# Completing a square for each off-diagonal term: one N–Cl σ bond and two lone pairs of the cation [NH3+]Cl

The cation ClH₃N⁺ (SMILES [NH3+]Cl). Its heavy atoms lie along y. Bond lengths in Å: N–Cl 1.82. We keep 6 electrons in 4 atom-centred combinations of RHF/def2-SVP orbitals, and freeze the other 20. They are 1 = sp(N→Cl), 2 = p(Cl→N), 3 = px(Cl), 4 = pz(Cl).

H = Σ h_pq E_pq + ½ Σ (pq|rs) (E_pq E_rs − δ_qr E_ps), where E_pq = a†_p↑ a_q↑ + a†_p↓ a_q↓. It is defined by these rounded integrals, in units of 10 millihartree, with h_pq = h_qp and (pq|rs) = (qp|rs) = (rs|pq). Any others are zero.
h11 = −273, h22 = −312, h33 = −296, h44 = −296, h12 = −30
(11|11) = 82, (11|22) = 39, (11|33) = 31, (11|44) = 31, (22|22) = 60, (22|33) = 50, (22|44) = 50, (33|33) = 54, (33|44) = 48, (44|44) = 54
(12|12) = 1, (23|23) = 4, (24|24) = 4, (34|34) = 3
(11|12) = 1, (22|12) = 2

Proved bounds are rounded outwards, the gaps between them come from the printed numbers, and a number after “at most” is rounded up. Means, estimates and other approximate numbers below are rounded one at a time, so a list of them can miss its exact total in the last digit, and one that shows as zero may just be small. The bounds and gains that are used to compare choices come from unrounded coefficients, so a proof with rounded ones can differ from them. Choices that are combined are tuned again together, so their gains do not simply add.

The aim is to bound the lowest energy E with three up and three down electrons from below, by using the Cauchy–Schwarz inequality to trade every term that moves electrons for terms that only count them.

## A trial state

H is small enough to diagonalize numerically, so we use the ground state and its energy to choose a short trial state, allowing up to nine configurations and 30 determinants in all. For an upper bound, mix these configurations, where |↑↓22⟩ means a†_1↑ a†_2↓ a†_3↑ a†_3↓ a†_4↑ a†_4↓ acting on the vacuum, and so on:
φ1 = |↑↓22⟩ − |↓↑22⟩
φ2 = |2022⟩
φ3 = |0222⟩
φ4 = |2220⟩ + |2202⟩
The determinant |↑↓22⟩ has the energy −273 − 312 − 2·296 − 2·296 + 54 + 54 + 39 + 2·31 + 2·31 + 2·50 + 2·50 + 4·48 − 4 − 4 − 2·3 = −1120. By the Slater–Condon rules, the lower triangle of ⟨φi|H + 1120|φj⟩ is
φ1: 2
φ2: −58, 14
φ3: −56, 1, 50
φ4: 0, 8, 0, 54
Take ψ = 20 φ1 + 20 φ2 + 12 φ3 − φ4. Then ⟨ψ|H + 1120|ψ⟩ = −59466 and ⟨ψ|ψ⟩ = 1346, so E ≤ −1120 − 59466/1346 ≤ −1164.17.

## The terms to pay for

Write a1 = a_1↑ and b1 = a_1↓, x1 = a1†a1 and y1 = b1†b1 for their occupations, x1′ = 1 − x1, and so on. Let D be the part of H that is diagonal in these occupations. The ground state can be taken even or odd under reversing all spins. Then a term and its mirror image have the same mean, so we add their coefficients, and we average over each determinant and its mirror image. Measured from −1120, D has the values
|↑22↓⟩ 0, |↑2↓2⟩ 0, |↑↓22⟩ 0, |2↑2↓⟩ 12, |2↑↓2⟩ 12, |2022⟩ 14, |22↑↓⟩ 18, |2220⟩ 24, |2202⟩ 24, |0222⟩ 50

The amplitude of a single hop can depend on the other occupations. Wherever the hop can act, we can rewrite it by using x + x′ = 1 and the fixed numbers of electrons: the x′ add up to 1 and the y′ add up to 1. We choose the form whose pieces will be cheapest, which usually means factors that are rarely 1 in ψ:
a2†a1: −60 + 2 y1 + 4 y2 becomes −56 y1′ − 54 y1 − 4 y2′

The rest of H is then Σ t (X + X†), with these terms.

| term | X | t | 2t ⟨X⟩ in ψ |
| --- | --- | --- | --- |
| 1 | a1†b2†b1a2 | 1 | 0.59 |
| 2 | a2†b2†b1a1 | 1 | 0.36 |
| 3 | a2†b3†b2a3 | 4 | 0.00 |
| 4 | a2†b4†b2a4 | 4 | 0.00 |
| 5 | a3†b3†b2a2 | 4 | −0.12 |
| 6 | a3†b4†b3a4 | 3 | 0.00 |
| 7 | a4†b4†b2a2 | 4 | −0.12 |
| 8 | a4†b4†b3a3 | 3 | 0.00 |
| 9 | y1a2†a1 | −54 | −32.10 |
| 10 | y1′a2†a1 | −56 | −19.97 |
| 11 | y2′a2†a1 | −4 | −2.38 |

## Choosing how to factor each term

If X = ±A†B, and α and β are positive with αβ ≥ t², then
α A†A + β B†B + t (X + X†) = (αA ± tB)†(αA ± tB)/α + (β − t²/α) B†B ≥ 0.
So the term can be traded for −α A†A − β B†B, which is diagonal. In a state where these two have the means p and q, the best ratio is α/β = q/p, and the trade costs 2|t| √(pq). We want the factoring with the smallest pq, among those with at most two fermion operators in each factor. To estimate p and q, use ψ, adding 0.001 to the probability of every determinant, without normalizing again, so that none is free.

Term 1, a1†b2†b1a2:
(b2a1)†(b1a2): ⟨x1y2⟩ ≈ 0.308 and ⟨x2y1⟩ ≈ 0.308, which costs about 0.62
−(b1†a1)†(b2†a2): ⟨x1y1′⟩ ≈ 0.300 and ⟨x2y2′⟩ ≈ 0.300, which costs about 0.60
(a2†a1)†(b2†b1): ⟨x1x2′⟩ ≈ 0.598 and ⟨y1y2′⟩ ≈ 0.598, which costs about 1.20
(b1†b2)†(a1†a2): ⟨y1′y2⟩ ≈ 0.408 and ⟨x1′x2⟩ ≈ 0.408, which costs about 0.82
−(a2†b2)†(a1†b1): ⟨x2′y2⟩ ≈ 0.300 and ⟨x1′y1⟩ ≈ 0.300, which costs about 0.60
(a2†b1†)†(a1†b2†): ⟨x2′y1′⟩ ≈ 0.298 and ⟨x1′y2′⟩ ≈ 0.298, which costs about 0.60
Take (a2†b1†)†(a1†b2†).

Term 5, a3†b3†b2a2:
(b3a3)†(b2a2): ⟨x3y3⟩ ≈ 1.008 and ⟨x2y2⟩ ≈ 0.117, which costs about 2.75
−(b2†a3)†(b3†a2): ⟨x3y2′⟩ ≈ 0.5974 and ⟨x2y3′⟩ ≈ 0.0037, which costs about 0.38
(a2†a3)†(b3†b2): ⟨x2′x3⟩ ≈ 0.59835 and ⟨y2y3′⟩ ≈ 0.00474, which costs about 0.43
(b2†b3)†(a3†a2): ⟨y2′y3⟩ ≈ 0.59835 and ⟨x2x3′⟩ ≈ 0.00474, which costs about 0.43
−(a2†b3)†(a3†b2): ⟨x2′y3⟩ ≈ 0.5974 and ⟨x3′y2⟩ ≈ 0.0037, which costs about 0.38
(a2†b2†)†(a3†b3†): ⟨x2′y2′⟩ ≈ 0.2982 and ⟨x3′y3′⟩ ≈ 0.0017, which costs about 0.18
Take (a2†b2†)†(a3†b3†).

Term 9, y1a2†a1:
(b1a2)†(b1a1): ⟨x2y1⟩ ≈ 0.3077 and ⟨x1y1⟩ ≈ 0.3077, which costs about 33.23
−(a1†b1)†(a2†b1): ⟨x1′y1⟩ ≈ 0.3002 and ⟨x2′y1⟩ ≈ 0.3002, which costs about 32.42
(y1)†(a2†a1): ⟨y1⟩ ≈ 0.6078 and ⟨x1x2′⟩ ≈ 0.5984, which costs about 65.13
(a1†a2)†(y1): ⟨x1′x2⟩ ≈ 0.408 and ⟨y1⟩ ≈ 0.608, which costs about 53.79
Take −(a1†b1)†(a2†b1).

Term 10, y1′a2†a1:
(b1†a2)†(b1†a1): ⟨x2y1′⟩ ≈ 0.110 and ⟨x1y1′⟩ ≈ 0.300, which costs about 20.35
−(a1†b1†)†(a2†b1†): ⟨x1′y1′⟩ ≈ 0.1080 and ⟨x2′y1′⟩ ≈ 0.2982, which costs about 20.10
(y1′)†(a2†a1): ⟨y1′⟩ ≈ 0.4082 and ⟨x1x2′⟩ ≈ 0.5984, which costs about 55.35
(a1†a2)†(y1′): ⟨x1′x2⟩ ≈ 0.40816 and ⟨y1′⟩ ≈ 0.40816, which costs about 45.71
Take −(a1†b1†)†(a2†b1†).

## Balancing the squares

Factor the other terms by the same rule. The bound will be the lowest value of what is left of D, so no determinant may be lowered too far. Each proof is tuned with a small margin for rounding and a slight preference for small α and β, which can lower its bound a little. With the ratios that suit ψ, |↑↓22⟩ would be left at about −46.9. Shifting the ratios numerically, to make the lowest value as high as possible, gives these.

| term | t | X | α A†A | β B†B | slack in ψ |
| --- | --- | --- | --- | --- | --- |
| 1 | 1 | (a2†b1†)†(a1†b2†) | x2′y1′ | x1′y2′ | 1.19 |
| 2 | 1 | (a1†b1†)†(a2†b2†) | 1.6 x1′y1′ | 0.63 x2′y2′ | 0.72 |
| 3 | 4 | (a3†b2†)†(a2†b3†) | 4 x3′y2′ | 4 x2′y3′ | 0.00 |
| 4 | 4 | (a4†b2†)†(a2†b4†) | 4 x4′y2′ | 4 x2′y4′ | 0.00 |
| 5 | 4 | (a2†b2†)†(a3†b3†) | 0.24 x2′y2′ | 67 x3′y3′ | 0.00 |
| 6 | 3 | (a4†b3†)†(a3†b4†) | 3 x4′y3′ | 3 x3′y4′ | 0.00 |
| 7 | 4 | (a2†b2†)†(a4†b4†) | 0.24 x2′y2′ | 67 x4′y4′ | 0.00 |
| 8 | 3 | (a3†b3†)†(a4†b4†) | 3 x3′y3′ | 3 x4′y4′ | 0.01 |
| 9 | −54 | −(a1†b1)†(a2†b1) | 53.12 x1′y1 | 54.9 x2′y1 | 0.01 |
| 10 | −56 | −(a1†b1†)†(a2†b1†) | 94.3 x1′y1′ | 33.26 x2′y1′ | 0.00 |
| 11 | −4 | −(a1†b2†)†(a2†b2†) | 3.95 x1′y2′ | 4.06 x2′y2′ | 0.00 |

What is left of D is
|↑22↓⟩ −26.56, |↑2↓2⟩ −26.56, |↑↓22⟩ −46.165, |2↑2↓⟩ −19.45, |2↑↓2⟩ −19.45, |2022⟩ −46.07, |22↑↓⟩ 15, |2220⟩ −46, |2202⟩ −46, |0222⟩ −45.9
Its lowest value gives E ≥ −1120 − 46.165 = −1166.165. That is at most 2.00 below the upper bound. The slacks in the table account for 1.93, and determinants that are left above the lowest for 0.06. Rounding accounts for the remaining 0.01.

## Looking for better squares

No ratios can do much better with these squares, because they can't rule out a mixture of determinants with about these probabilities, each including its mirror image, in which the terms lower the energy by as much as the squares allow:
|↑↓22⟩ 0.602, |2022⟩ 0.291, |2220⟩ 0.0010, |2202⟩ 0.0010, |0222⟩ 0.106
These are rounded, and any under 0.000001 are left out, so they may not add up to exactly 1.

A new square can help only if it rules that mixture out.
- Another factoring can help only if its pq is smaller for the mixture.
- Putting 1 = a†a + aa† between A† and B, for any spin orbital, gives factors with one more fermion operator, which lower fewer determinants.
- A square of two products lets its term lower the energy, whatever its sign in ψ. If the term doesn't really lower the energy, add a third product that cancels the other two on ψ. Its cross terms change other terms' coefficients.

For each term, we scan all the other factorings, and all the ways to insert 1 just once in its present factoring, to find which cost least for the mixture. We also scan the terms' factors for a third product that cancels well. The candidates are the most promising few of each kind, judged by their costs and by the terms' signs in ψ.

With the best unrounded ratios, the squares so far give about −1166.10. Here are the candidates that the scan picks, with costs from the unrounded probabilities, and each with the rise from that when all the ratios are balanced again (computed, not proved).
1. Factor some of term 1 as −(b1†a1)†(b2†a2). Its cost for the mixture goes from 0.60 to 0.60. Rise: 0.00.
2. Square a2†b1† + a1†b2† + 2 a2†b2† for term 1. That term's full cost for the mixture is 0.60, and it contributes 0.59 in ψ. Rise: 1.19.
3. Factor some of term 2 as −(b1†a2)†(b2†a1). Its cost for the mixture goes from 0.35 to 0.35. Rise: 0.00.
4. Square a1†b1† + a2†b2† + 1.6 a1†b2† for term 2. That term's full cost for the mixture is 0.35, and it contributes 0.36 in ψ. Rise: 0.69.
5. Insert y2 + y2′ in term 9, for −(a1†b2b1)†(a2†b2b1) − (a1†b2†b1)†(a2†b2†b1). Its cost for the mixture goes from 31.93 to 31.93. Rise: 0.00.
6. Square a1†b1† + a2†b1† − 0.4 a1†b2† for term 10. That term's full cost for the mixture is 19.98, and it contributes −19.97 in ψ. Rise: 0.00.
We add them in turn, largest rise first, and keep up to four that each gain more than 0.03 plus 6% of the gap to the upper bound, both alone and on top of those already kept. If together they close less than 15% of that gap, we keep none.
Take candidates 2 and 4, for a bound of about −1164.68.

We scan again, and try five candidates, but none adds enough to keep. The best would raise the bound by about 0.01 (computed, not proved).

## The improved proof

With |A|² = A†A, subtract
0.6|a2†b1† + a1†b2† + 2 a2†b2†|², which takes 0.6 x2′y1′ + 0.6 x1′y2′ + 2.4 x2′y2′ from D
|a1†b1† + a2†b2† + 1.6 a1†b2†|², which takes x1′y1′ + x2′y2′ + 2.56 x1′y2′ from D
That leaves t = 0.4 for term 1, t = 0 for term 2, t = −54.4 for term 10 and t = 0 for term 11.

| term | t | X | α A†A | β B†B | slack in ψ |
| --- | --- | --- | --- | --- | --- |
| 1 | 0.4 | (a2†b1†)†(a1†b2†) | 0.4 x2′y1′ | 0.4 x1′y2′ | 0.48 |
| 3 | 4 | (a3†b2†)†(a2†b3†) | 4 x3′y2′ | 4 x2′y3′ | 0.00 |
| 4 | 4 | (a4†b2†)†(a2†b4†) | 4 x4′y2′ | 4 x2′y4′ | 0.00 |
| 5 | 4 | (a2†b2†)†(a3†b3†) | 0.25 x2′y2′ | 65 x3′y3′ | 0.00 |
| 6 | 3 | (a4†b3†)†(a3†b4†) | 3 x4′y3′ | 3 x3′y4′ | 0.00 |
| 7 | 4 | (a2†b2†)†(a4†b4†) | 0.25 x2′y2′ | 65 x4′y4′ | 0.00 |
| 8 | 3 | (a3†b3†)†(a4†b4†) | 3 x3′y3′ | 3 x4′y4′ | 0.01 |
| 9 | −54 | −(a1†b1)†(a2†b1) | 53.31 x1′y1 | 54.7 x2′y1 | 0.00 |
| 10 | −54.4 | −(a1†b1†)†(a2†b1†) | 93.5 x1′y1′ | 31.66 x2′y1′ | 0.01 |

What is left of D is
|↑22↓⟩ −26.655, |↑2↓2⟩ −26.655, |↑↓22⟩ −44.765, |2↑2↓⟩ −19.35, |2↑↓2⟩ −19.35, |2022⟩ −44.6, |22↑↓⟩ 15, |2220⟩ −44, |2202⟩ −44, |0222⟩ −44.5
Its lowest value gives E ≥ −1120 − 44.765 = −1164.765. That is at most 0.60 below the upper bound. The slacks in the table account for 0.50, the squares of three products for 0.00, and determinants that are left above the lowest for 0.08. Rounding accounts for the remaining 0.02.

## Result

So, rounding outwards, −1164.77 ≤ E ≤ −1164.17 is proved for this Hamiltonian. The window is 0.60 wide (about 6.0 millihartree), against the 44.17 by which the upper bound lies below the lowest determinant. Diagonalizing in floating point gives E ≈ −1164.19, which isn't part of the proof.